A moment bootstrap for the t–J model on a chain with four-rings and four sites per cell at n = 3/4

Spin-½ electrons move on an infinite one-dimensional lattice with sites A, B, C and D in each cell, and the operators c are projected so that no site is doubly occupied. Each cell's bonds, with the far end's cell offset in brackets, are of four types:
  α: A–C
  β: B–C, A–B(1)
  γ: B–D
  δ: A–A(1), C–C(1)
Coordination numbers are 4 for A and C, 3 for B, and 1 for D.

  H = Σ_bonds [−t T_ij + J(S_i·S_j − (1/4) n_i n_j)],

with T_ij = Σ_σ (c†_iσ c_jσ + h.c.), n_i = n_i↑ + n_i↓ and S_i the spin at i. Here t = 1 and J = 1. There are n = 3/4 electrons per site, or 3 per cell, and e is the ground-state energy per site. Which families of operators raise the lower bound on e most?

Bounds on e are rounded outwards (lower ones down, upper ones up), and a tiny safety margin can shift even round values. Gaps and percentages come from the rounded bounds.

For any operators O_a, the matrix ⟨O_a† O_b⟩ is positive semidefinite. The expectation values (moments) of a ground state averaged over the symmetries of H obey this. So the least energy of all symmetric moments that do, and that have the given density, is a lower bound, which a sum of squares certifies. Sites are named by position, so B1 is site B of cell 1. The equations of motion
  [c↑(A1), H] = −[c↑(A0) + c↑(C1) + c↑(A2) + c↑(B2)] − 0.25 [n(A0) + n(C1) + n(A2) + n(B2)] c↑(A1) + 0.5([S(A0) + S(C1) + S(A2) + S(B2)]·σ c(A1))↑ + 0.5 n(A1) [c↑(A0) + c↑(C1) + c↑(A2) + c↑(B2)] − (S(A1)·σ [c(A0) + c(C1) + c(A2) + c(B2)])↑,
  [c↑(B1), H] = −[c↑(A0) + c↑(C1) + c↑(D1)] − 0.25 [n(A0) + n(C1) + n(D1)] c↑(B1) + 0.5([S(A0) + S(C1) + S(D1)]·σ c(B1))↑ + 0.5 n(B1) [c↑(A0) + c↑(C1) + c↑(D1)] − (S(B1)·σ [c(A0) + c(C1) + c(D1)])↑,
  [c↑(D0), H] = −c↑(B0) − 0.25 n(B0) c↑(D0) + 0.5(S(B0)·σ c(D0))↑ + 0.5 n(D0) c↑(B0) − (S(D0)·σ c(B0))↑
suggest which O to try, with σ the Pauli matrices.

Positive density matrices on single bonds, kept throughout, give e ≥ −1.5001. At that optimum the amplitudes g = ⟨c†_i↑ c_j↑⟩ around site A have Σg² = 3 × 0.12499² + 0.12500² ≈ 0.062, within Pauli's limit ⟨n↑⟩(1 − ⟨n↑⟩) = 0.375 × 0.625 ≈ 0.234. Operators are taken from windows: those of radius 0 and 1, counted in bonds, around the sites A0 C0 A1 B1 C1 D1 hold 6 and 12 sites. Taking as O every c_i and c†_i in the largest window gains nothing at this precision. That optimum has Σg² = 3 × 0.12499² + 0.12500² ≈ 0.062. The site is empty, spin up or spin down with probabilities 0.250, 0.375 and 0.375, and Cauchy–Schwarz limits Σg² to 0.250 × 0.375 ≈ 0.094.

Upper bounds come from trial states. Uncorrelated sites, filled at random, have energy −27/128. A Fermi sea with one fixed spin direction on each site (hardly any net spin) gives e ≤ −0.7795. Matrix-product states of bond dimension 16, 40 and 100 give e ≤ −0.9602, −0.9669 and −0.9688. A gap is the distance from a lower bound to −0.9688, relative to the energy −27/128 + 0.9688 ≈ 0.7579 gained over the uncorrelated sites.

Each round now tries every remaining family and keeps the best. One-site operators fill the window of radius 1, and the others that of radius 0, which has 7 bonds. Here a pair i, j is a bond; a triple i, j, k is any three connected sites; l is two bonds from i; ñ_i = n_i − 2/3. Adjoints and all spin components are included. The 5-site ρ is the density matrix of the sites A0 C0 B1 C1 D1. A ground state also has ⟨[H, O]⟩ = 0, which is tried for number-conserving O of low degree whose equation needs no new moments. Trials above a size limit were skipped. Each entry is the rise of the rounded lower bound, in percent of the distance 0.5313 from −1.5001 to the upper bound, and 0 stands for anything under 0.05.
family | new moments at first | round 1 | round 2 | round 3
{n_i, S_i, c†_i c_j} | 136 | 15.8 | 0.1 | not tried
c_i c_j | 24 | 0 | 0.1 | 0.1
ñ_i c_j | 85 | 0.8 | 1.8 | not tried
S_i c_j | 109 | 67.3 | kept | kept
S_i S_j | 22 | 15.7 | 0 | 0
ñ_i ñ_j | 14 | 0 | 0 | 0
c†_i c_j c_k | 516 | 0.2 | 6.5 | kept
c†_i c_l | 32 | 0 | 0 | 0
S_i c_l | 108 | 0 | 4.6 | not tried
S_i S_l | 27 | 0 | 0 | 0
5-site ρ | 544 | 66.1 | 5.5 | 3.7
⟨[H, O]⟩ = 0 | 0 | no equations | no equations | 0
Once S_i c_j is in, the gain from c†_i c_j c_k grows from 0.2% to 6.5%. Once S_i c_j is in, the gain from S_i c_l grows from 0% to 4.6%. Most of what 5-site ρ offered in round 1 is also supplied by S_i c_j. Most of what {n_i, S_i, c†_i c_j} offered in round 1 is also supplied by S_i c_j.

In the ladder each row adds to those above it. The last columns are some uncertified means at one optimum. Sums and limits use their unrounded values.
added | moments | largest matrix | seconds for this solve alone | lower bound | gap | T_ij on α | T_ij on β | S_i·S_j on β | S_i·S_j on γ | T_ij on δ | Σg² | its Cauchy–Schwarz limit
bonds only | 15 | 2 | <0.1 | −1.5001 | 70% | 0.500 | 0.500 | −0.375 | −0.375 | 0.500 | 0.062 | 0.094
c_i | 35 | 12 | <0.1 | −1.5001 | 70% | 0.500 | 0.500 | −0.375 | −0.375 | 0.500 | 0.062 | 0.094
S_i c_j | 144 | 26 | <0.1 | −1.1423 | 23% | 0.149 | 0.357 | −0.217 | −0.220 | 0.284 | 0.019 | 0.074
c†_i c_j c_k | 651 | 92 | 1 | −1.1080 | 18% | 0.127 | 0.323 | −0.211 | −0.210 | 0.294 | 0.018 | 0.073
5-site ρ | 963 | 92 | 3 | −1.0881 | 16% | 0.093 | 0.331 | −0.180 | −0.181 | 0.250 | 0.015 | 0.066
A spin with four neighbours has Σ_j S_i·S_j ≥ −1.5. In the row 'c_i', site A holds a spin with probability 0.750, which allows −1.125, yet the sum is −1.500. The later rows respect this to 0.01 at that site.

From the bound −1.0881 after round 3, leaving out S_i c_j costs 0.0436; c_i costs 0.0253; c†_i c_j c_k costs 0.0252; 5-site ρ costs 0.0199.

The gap 0.1193 of the best bound splits among the terms of H by the difference of their uncertified means:
term | coefficient per site | mean in the bound | in the best trial state | part of the gap
T_ij on α bonds | −0.25 | 0.093 | 0.067 | 0.007
S_i·S_j on α bonds | 0.25 | −0.195 | −0.283 | −0.022
n_i n_j on α bonds | −0.0625 | 0.715 | 0.818 | −0.006
T_ij on β bonds | −0.5 | 0.331 | 0.289 | 0.021
S_i·S_j on β bonds | 0.5 | −0.180 | −0.195 | −0.008
n_i n_j on β bonds | −0.125 | 0.556 | 0.586 | −0.004
T_ij on γ bonds | −0.25 | 0.660 | 0.784 | −0.031
S_i·S_j on γ bonds | 0.25 | −0.181 | −0.122 | 0.015
n_i n_j on γ bonds | −0.0625 | 0.319 | 0.192 | 0.008
T_ij on δ bonds | −0.5 | 0.250 | 0.088 | 0.081
S_i·S_j on δ bonds | 0.5 | −0.407 | −0.261 | 0.073
n_i n_j on δ bonds | −0.125 | 0.699 | 0.818 | −0.015

Result: −1.0881 ≤ e ≤ −0.9688, a gap of 16%. The best mean-field energy found, −0.7795, is too high by 0.1893 to 0.3086.